The 5pπ level of FH⁹⁺ at R = 4 bohr

An electron in ℝ³ has H = −½Δ − 9/r_A − 1/r_B in atomic units, with A and B fixed 4 apart. In ξ = (r_A+r_B)/4 and η = (r_B−r_A)/4, 5pπ has axial angular momentum m = 1, 3 nodes in ξ and no node in η. We enclose the 5pπ eigenvalue E.

Bounds are rounded outwards (lower ones down, upper ones up). Gaps and percentages come from the printed numbers, unless stated otherwise.

At R = 0 the level is the 5p state of charge 10, at −2. At large R, 5pπ becomes A's n = 5 parabolic state with n₁ = 3, n₂ = 0, at −81/50.

With E = −(1/8)p², 2r_Ar_B(H−E) splits into
X = −∂(ξ²−1)∂ + 1/(ξ²−1) + p²(ξ²−1) − 40ξ on ξ > 1 and Y = −∂(1−η²)∂ + 1/(1−η²) + p²(1−η²) − 32η on |η| < 1.
Let α be X's fourth eigenvalue, and β Y's lowest. Both grow with p, and they cancel at the p of 5pπ. So any p and λ with α ≥ λ ≥ −β prove E ≥ −(1/8)p², and the reverse inequalities prove the reverse.

For a lower bound take p = 3.79 and λ = 11.8, and put ν = 40/2p = 2000/379 and x = 7.58(ξ−1). Expand in Laguerre functions, f = √x e^(−x/2) Σ cₖLₖ⁽¹⁾(x), whose squared norms go as the binomials C(k+1,1). X is the diagonal 15.16(k+1) − ν(ν−1) − 40, plus D†D with D = x d/dx + x/2 − 1621/379, minus 3.79/(x+15.16). D†D is a sum of squares that link neighbouring k. The last term is −1/4 plus more squares, since f²x/(x+15.16) is the minimum of (f−d)² + xd²/15.16 over a second series d with coefficients dₖ. Dropping the squares that reach k ≥ 5 can only lower X − 11.8. It leaves a diagonal tail ≥ 16.3 and this form, exact in the proof and rounded here:
−59.46c₀² − 88.60c₁² − 87.42c₂² − 55.92c₃² + 5.899c₄² + (3.777c₀ + 2c₁)² + 2(2.777c₁ + 3c₂)² + 3(1.777c₂ + 4c₃)² + 4(0.7770c₃ + 5c₄)² + 0.25(c₀ − d₀)² + 0.5(c₁ − d₁)² + 0.75(c₂ − d₂)² + (c₃ − d₃)² + 1.25(c₄ − d₄)² + 0.03298(d₀ − d₁)² + 0.09894(d₁ − d₂)² + 0.1979(d₂ − d₃)² + 0.3298(d₃ − d₄)².
Gaussian elimination, here and below on the exact form, gives the pivots 0.283 (d₀), −45.2 (c₀), 0.628 (d₁), −67.8 (c₁), 1.03 (d₂), −55.7 (c₂), 1.49 (d₃), 2.91 (c₃), 1.49 (d₄), 24.2 (c₄). Each negative one counts an eigenvalue under λ, and with 3 negative pivots, α ≥ 11.8.

On series Σ (2l+1)uₗPₗ⁽¹⁾(η) of associated Legendre functions, Y + 11.8 has the form Σ C(l+1,2)[(2l+1)(l²+l−20.2)uₗ² + 32(l+2)(uₗ−uₗ₊₁)² + 14.3641(l+2)(l+3)(uₗ−uₗ₊₂)²/(2l+3)]. Dropping the squares that reach l ≥ 7 leaves a tail ≥ 35.8 and this symmetric 6×6 band matrix:
l | diagonal | to l+1 | to l+2 | pivot
1 | 75.87 | −96 | −34.47 | 75.9
2 | 390.1 | −384 | −123.1 | 269
3 | 1321 | −960 | −287.3 | 625
4 | 3534 | −1920 | −548.4 | 1339
5 | 7184 | −3360 | – | 2566
6 | 9860 | – | – | 2213
With no negative pivot, β ≥ −11.8 and E ≥ −(1/8)(3.79)² ≥ −1.796.

For an upper bound keep every square, but set the coefficients with k ≥ 5 or l ≥ 7 to zero, which can only raise α and β. At p = 3.75, λ = 11 and ν = 16/3, X − 11 gives
−59.36c₀² − 88.72c₁² − 88.08c₂² − 57.44c₃² + 3.194c₄² + (3.833c₀ + 2c₁)² + 2(2.833c₁ + 3c₂)² + 3(1.833c₂ + 4c₃)² + 4(0.8333c₃ + 5c₄)² + 5(−0.1667c₄)² + 0.25(c₀ − d₀)² + 0.5(c₁ − d₁)² + 0.75(c₂ − d₂)² + (c₃ − d₃)² + 1.25(c₄ − d₄)² + 0.03333(d₀ − d₁)² + 0.1(d₁ − d₂)² + 0.2(d₂ − d₃)² + 0.3333(d₃ − d₄)² + 0.5d₄²,
with pivots 0.283 (d₀), −44.6 (c₀), 0.629 (d₁), −67.3 (c₁), 1.03 (d₂), −55.5 (c₂), 1.50 (d₃), 2.30 (c₃), 1.98 (d₄), −16.3 (c₄), so α < 11. Y + 11 gives Σ C(l+1,2)[(2l+1)(l²+l−21)uₗ² + 32(l+2)(uₗ−uₗ₊₁)² + 14.0625(l+2)(l+3)(uₗ−uₗ₊₂)²/(2l+3)], which is about −121 at (u₁, u₂, u₃, u₄, u₅, u₆) = (20, 13, 7, 3, 1, 0). So β < −11 and E < −1.757.

Keeping N Laguerre and L Legendre terms, and tuning p, gives these bounds on E. The spreads are the distances between the two bounds on α, and on β, at the true p.
N | L | α spread | β spread | lower | upper | gap/(−E) | time
0 | 0 | – | – | −3.26 | none | – | 7 ms
5 | 2 | 0.001 | 26 | −2.43 | −1.46 | 55% | 10 ms
5 | 4 | 0.001 | 7 | −2.01 | −1.73 | 16% | 30 ms
5 | 6 | 0.001 | 0.4 | −1.784 | −1.768 | 0.90% | 10 ms
5 | 8 | 0.001 | 0.005 | −1.77053 | −1.77030 | 0.013% | 20 ms
6 | 10 | 2×10⁻⁵ | 3×10⁻⁵ | −1.7703401 | −1.7703385 | 9.0×10⁻⁵% | 20 ms
8 | 12 | 3×10⁻⁸ | 6×10⁻⁸ | −1.7703389430 | −1.7703389400 | 1.7×10⁻⁷% | 20 ms
The first row, with no squares, solves 16p + 20/p − 400/p² = 70.25. With long cuts but one whole group of squares omitted, the bound is −2.25 without D†D (27% too low), −2.07 without 32(1−η) (17% too low), −1.98 without p²(1−η²) (12% too low) and −1.7726 without the differences of the dₖ (0.13% too low).

Uncertified, the eigenfunctions of X and Y for 5pπ have ⟨ξ⟩ = 1.935, ⟨ξ²⟩ = 4.401, ⟨η⟩ = 0.804 and ⟨η²⟩ = 0.665. So ⟨1/r_A⟩ = (1/2)(1.935 + 0.804)/(4.401 − 0.665) = 0.367, ⟨1/r_B⟩ = (1/2)(1.935 − 0.804)/(4.401 − 0.665) = 0.151. Their unrounded values give ⟨−½Δ⟩ = 1.68 and, by the virial theorem, dE/dR = 0.022.

Changing the number of η nodes from 0, cuts that reach a gap of 0.01% before rounding give:
level | ξ, η nodes | p | N | L | E
5pπ | 3, 0 | 3.8 | 5 | 9 | [−1.7704, −1.7703]
6dπ | 3, 1 | 3.2 | 6 | 9 | [−1.2738, −1.2736]
7fπ | 3, 2 | 2.8 | 7 | 10 | [−0.97452, −0.97448]
8gπ | 3, 3 | 2.5 | 7 | 11 | [−0.77973, −0.77969]
9hπ | 3, 4 | 2.3 | 8 | 11 | [−0.63559, −0.63557]